Zero-energy scattering off a soft barrier

(a) In three dimensions H = −∇² + V (ħ²/2m = 1), with V = 6 for r < 1 and V = 0 beyond. The regular zero-energy solution with ℓ = 0 has the radial part 1 − a/r outside. Enclose a.
(b) The regular zero-energy solution with ℓ = 1 has the radial part r(1 − a/r³) outside. The rest is as in (a).
(c) The regular zero-energy solution with ℓ = 2 has the radial part r²(1 − a/r⁵) outside. The rest is as in (a).

Bounds are rounded outwards (lower ones down, upper ones up). Gaps and percentages come from the rounded numbers as printed.

(a) Write that part as f. Then f + Kf = 1, where K takes each rⁿ in Vf to (n + 3 − rⁿ⁺²)/((n + 2)(n + 3)). K is positive for the product (f, g) = ∫Vfg r²dr, and a = (1, (1 + K)⁻¹1). The Born terms are mₖ = (1, Kᵏ1).

m₀ = (1, 1) = 2. As K ≥ 0, a ≤ 2.

K1 = 3 − r², so m₁ = (1, K1) = 6 − 6/5 = 24/5. Schwinger's a ≥ 2(1, g) − (g, (1 + K)g) with constant g gives a ≥ m₀²/(m₀ + m₁) = 2²/(34/5) = 10/17 > 0.5882352.

m₂ = (K1, K1) = 18 − 36/5 + 6/7 = 408/35. The same step on m₀ − a = (1, K(1 + K)⁻¹1) gives a ≤ m₀ − m₁²/(m₁ + m₂) = 2 − (24/5)²/(576/35) = 3/5 = 0.6.

K²1 = 15/2 − 3r² + 3r⁴/10, so m₃ = (K1, K²1) = 45 − 99/5 + 117/35 − 1/5 = 992/35. With g spanned by 1 and K1, the matrix of 1 + K is M = [[34/5, 576/35], [576/35, 40]], and b = (m₀, m₁) gives a ≥ b·M⁻¹b = 10/17 + (−24/595)²/(712/4165) = 266/445 > 0.5977528.

m₄ = (K²1, K²1) = 225/2 − 54 + 81/7 − 6/5 + 27/550 = 132672/1925. Now the matrix of K + K² is M = [[576/35, 40], [40, 187232/1925]], and b = (m₁, m₂) gives a ≤ m₀ − b·M⁻¹b = 2 − [7/5 + (−1/105)²/(713/17325)] = 14918/24955 < 0.5977961.

So 0.5977528 ≤ a ≤ 0.5977961, a gap of 0.0072% of a itself. Numerically (uncertified) a ≈ 0.59779299. On the same scale the lower bounds 0.5882352 and 0.5977528 miss it by 1.6% and 0.0067%, and the upper bounds 2.0000000, 0.6000000 and 0.5977961 by 235%, 0.37% and 0.00052%. The partial sums of the Born series Σ(−1)ᵏmₖ are 2.00, −2.80, 8.86, −19.5 and 49.4, and it diverges, since its terms have begun to grow.

(b) Write that part as rf. Then f + Kf = 1, where K takes each rⁿ in Vf to ((n + 5)/3 − rⁿ⁺²)/((n + 2)(n + 5)). K is positive for the product (f, g) = (1/3)∫Vfg r⁴dr, and a = (1, (1 + K)⁻¹1).

m₀ = (1, 1) = 2/5. As K ≥ 0, a ≤ 2/5 = 0.4.

K1 = 1 − 3r²/5, so m₁ = (1, K1) = 2/5 − 6/35 = 8/35. Schwinger's a ≥ 2(1, g) − (g, (1 + K)g) with constant g gives a ≥ m₀²/(m₀ + m₁) = (2/5)²/(22/35) = 14/55 > 0.2545454.

m₂ = (K1, K1) = 2/5 − 12/35 + 2/25 = 24/175. The same step on m₀ − a = (1, K(1 + K)⁻¹1) gives a ≤ m₀ − m₁²/(m₁ + m₂) = 2/5 − (8/35)²/(64/175) = 9/35 < 0.2571429.

K²1 = 7/10 − 3r²/5 + 9r⁴/70, so m₃ = (K1, K²1) = 7/25 − 51/175 + 19/175 − 27/1925 = 32/385. With g spanned by 1 and K1, the matrix of 1 + K is M = [[22/35, 64/175], [64/175, 424/1925]], and b = (m₀, m₁) gives a ≥ b·M⁻¹b = 14/55 + (−8/1925)²/(72/9625) = 178/693 > 0.2568542.

m₄ = (K²1, K²1) = 49/250 − 6/25 + 3/25 − 54/1925 + 81/31850 = 44224/875875. Now the matrix of K + K² is M = [[64/175, 424/1925], [424/1925, 117024/875875]], and b = (m₁, m₂) gives a ≤ m₀ − b·M⁻¹b = 2/5 − [1/7 + (−1/1925)²/(9169/9634625)] = 16486/64183 < 0.2568593.

So 0.2568542 ≤ a ≤ 0.2568593, a gap of 0.0020% of a itself. Numerically (uncertified) a ≈ 0.25685905. On the same scale the lower bounds 0.2545454 and 0.2568542 miss it by 0.90% and 0.0019%, and the upper bounds 0.4000000, 0.2571429 and 0.2568593 by 56%, 0.11% and under 0.0001%. The partial sums of the Born series Σ(−1)ᵏmₖ are 0.400, 0.171, 0.309, 0.225 and 0.276.

(c) Write that part as r²f. Then f + Kf = 1, where K takes each rⁿ in Vf to ((n + 7)/5 − rⁿ⁺²)/((n + 2)(n + 7)). K is positive for the product (f, g) = (1/5)∫Vfg r⁶dr, and a = (1, (1 + K)⁻¹1).

m₀ = (1, 1) = 6/35. As K ≥ 0, a ≤ 6/35 < 0.171429.

K1 = 3/5 − 3r²/7, so m₁ = (1, K1) = 18/175 − 2/35 = 8/175. Schwinger's a ≥ 2(1, g) − (g, (1 + K)g) with constant g gives a ≥ m₀²/(m₀ + m₁) = (6/35)²/(38/175) = 18/133 > 0.135338.

m₂ = (K1, K1) = 54/875 − 12/175 + 54/2695 = 888/67375. The same step on m₀ − a = (1, K(1 + K)⁻¹1) gives a ≤ m₀ − m₁²/(m₁ + m₂) = 6/35 − (8/175)²/(3968/67375) = 59/434 < 0.135945.

K²1 = 81/350 − 9r²/35 + r⁴/14, so m₃ = (K1, K²1) = 729/30625 − 207/6125 + 9/539 − 9/3185 = 16992/4379375. With g spanned by 1 and K1, the matrix of 1 + K is M = [[38/175, 3968/67375], [3968/67375, 6792/398125]], and b = (m₀, m₁) gives a ≥ b·M⁻¹b = 18/133 + (−8/10241)²/(55688/51256205) = 946/6961 > 0.135900.

So 0.135900 ≤ a ≤ 0.135945, a gap of 0.033% of a itself. Numerically (uncertified) a ≈ 0.1359006. On the same scale the lower bounds 0.135338 and 0.135900 miss it by 0.41% and 0.00044%, and the upper bounds 0.171429 and 0.135945 by 26% and 0.033%. The partial sums of the Born series Σ(−1)ᵏmₖ are 0.171, 0.126, 0.139 and 0.135.